The one-dimensional exponential model of [Be–He–H]³⁺

Four electrons on a continuous line repel by w(r) = exp(−r/2), in atomic units. Fixed nuclei of charges 4, 2 and 1 at x = −1.5, 0 and 1.5 attract each with v(x) = −4 exp(−|x + 1.5|/2) − 2 exp(−|x|/2) − exp(−|x − 1.5|/2). E is the lowest singlet. Nuclear repulsion is not included.

Bounds, including those on v and orbital energies, are rounded outwards (lower ones down, upper ones up). Gaps come from the printed numbers.

Cutting the line at ±8 with Neumann conditions can only lower E, and v ≥ −0.201 outside. With one, two, three or four electrons out there, their repulsion dropped and the rest bounded as below, the energy is at least −9.984 − 0.201 = −10.185, −7.741 − 2 × 0.201 = −8.143, −4.214 − 3 × 0.201 = −4.817 or −4 × 0.201 = −0.804. So a lower bound for |x| < 8 holds on the whole line, up to −10.185.

At the nuclei, v(−1.5) = −4 − 2 exp(−0.75) − exp(−1.5) = −5.168, v(0) = −4 exp(−0.75) − 2 − exp(−0.75) = −4.362 and v(1.5) = −4 exp(−1.5) − 2 exp(−0.75) − 1 = −2.837. Inside the cuts, orbitals 1 to 4 have energies of at least −4.214, −3.227, −2.317, −1.692. Dropping w gives E ≥ −2 × 4.214 − 2 × 3.227 = −14.882.

A preliminary trial state gives E ≤ −11.7. Bazley's inequality w ≥ P[P(w + c)⁻¹P]⁻¹P − c holds for any projection P and shift c > 0. If P keeps the orbital products with energy under the cutoff −11.7 + 6c, all others stay at or above −11.7, and a finite matrix gives the bound. Projected singly, the pairs in the orbitals (1,1,2,2), even or odd under exchange, would trade means for harmonic means:
pair | number | ⟨w⟩ | 1/⟨1/(w + 0.1)⟩ − 0.1
(1,1) even | 1 | 0.703 | 0.652
(1,2) odd | 3 | 0.568 − 0.105 ≈ 0.463 | 0.421
(1,2) even | 1 | 0.568 + 0.105 ≈ 0.673 | 0.606
(2,2) even | 1 | 0.564 | 0.457
First order is about −14.882 + 0.703 + 3 × 0.463 + 0.673 + 0.564 ≈ −11.553. The cutoff −11.1 keeps 24 singlets and gives −11.735. The best trial state's main configurations in the first eight orbitals have these uncertified weights.
orbitals | energy | in that matrix's lowest state | in the best trial state
(1,1,2,2) | −2 × 4.214 − 2 × 3.227 = −14.882 | 0.8910 | 0.8848
(1,1,2,4) | −2 × 4.214 − 3.227 − 1.692 = −13.347 | 0.0540 | 0.0586
(1,2,2,3) | −4.214 − 2 × 3.227 − 2.317 = −12.985 | 0.0263 | 0.0259
(1,1,2,3) | −2 × 4.214 − 3.227 − 2.317 = −13.972 | 0.0237 | 0.0245
(1,1,3,3) | −2 × 4.214 − 2 × 2.317 = −13.062 | 0.0037 | 0.0042
(1,2,2,4) | −4.214 − 2 × 3.227 − 1.692 = −12.360 | 0.0004 | 0.0006
(1,2,3,3) | −4.214 − 3.227 − 2 × 2.317 = −12.075 | 0.0003 | 0.0004
all others | – | 0.0006 | 0.0010

Rayleigh–Ritz with walls at ±8 gives upper bounds, and gaps are relative to w's effect, 3.18.
c | cutoff | Neumann states | lower | upper | gap | time
0.1 | −11.1 | 24 | −11.735 | −11.704 | 0.97% | 0.12 s
0.3 | −9.9 | 61 | −11.719 | −11.705 | 0.44% | 0.16 s
0.7 | −7.5 | 262 | −11.7106 | −11.7063 | 0.14% | 0.36 s
1 | −5.7 | 645 | −11.7089 | −11.7065 | 0.075% | 0.86 s
So −11.7089 ≤ E ≤ −11.7065. Removing electrons in turn (the least spin is lowest, by Lieb–Mattis) leaves [Be–He–H]⁴⁺ in [−9.98345, −9.98298], costing 1.72305 to 1.72592, then [Be–He–H]⁵⁺ in [−7.74038, −7.74036], costing 2.24260 to 2.24309, then [Be–He–H]⁶⁺ in [−4.21348, −4.21347], costing 3.52688 to 3.52691.

Moving the three nuclei gives:
spacings | nuclear repulsion | that plus E
0.5, 0.5 | 10w(0.5) + 4w(1) = 10.2141 | [−3.2684, −3.2652]
1, 1 | 10w(1) + 4w(2) = 7.5368 | [−5.1257, −5.1230]
1.5, 1.5 | 10w(1.5) + 4w(3) = 5.61619 | [−6.0928, −6.0903]
2, 2 | 10w(2) + 4w(4) = 4.2201 | [−6.6012, −6.5974]
3, 3 | 10w(3) + 4w(6) = 2.4304 | [−6.9953, −6.9896]
The total falls at each step outwards.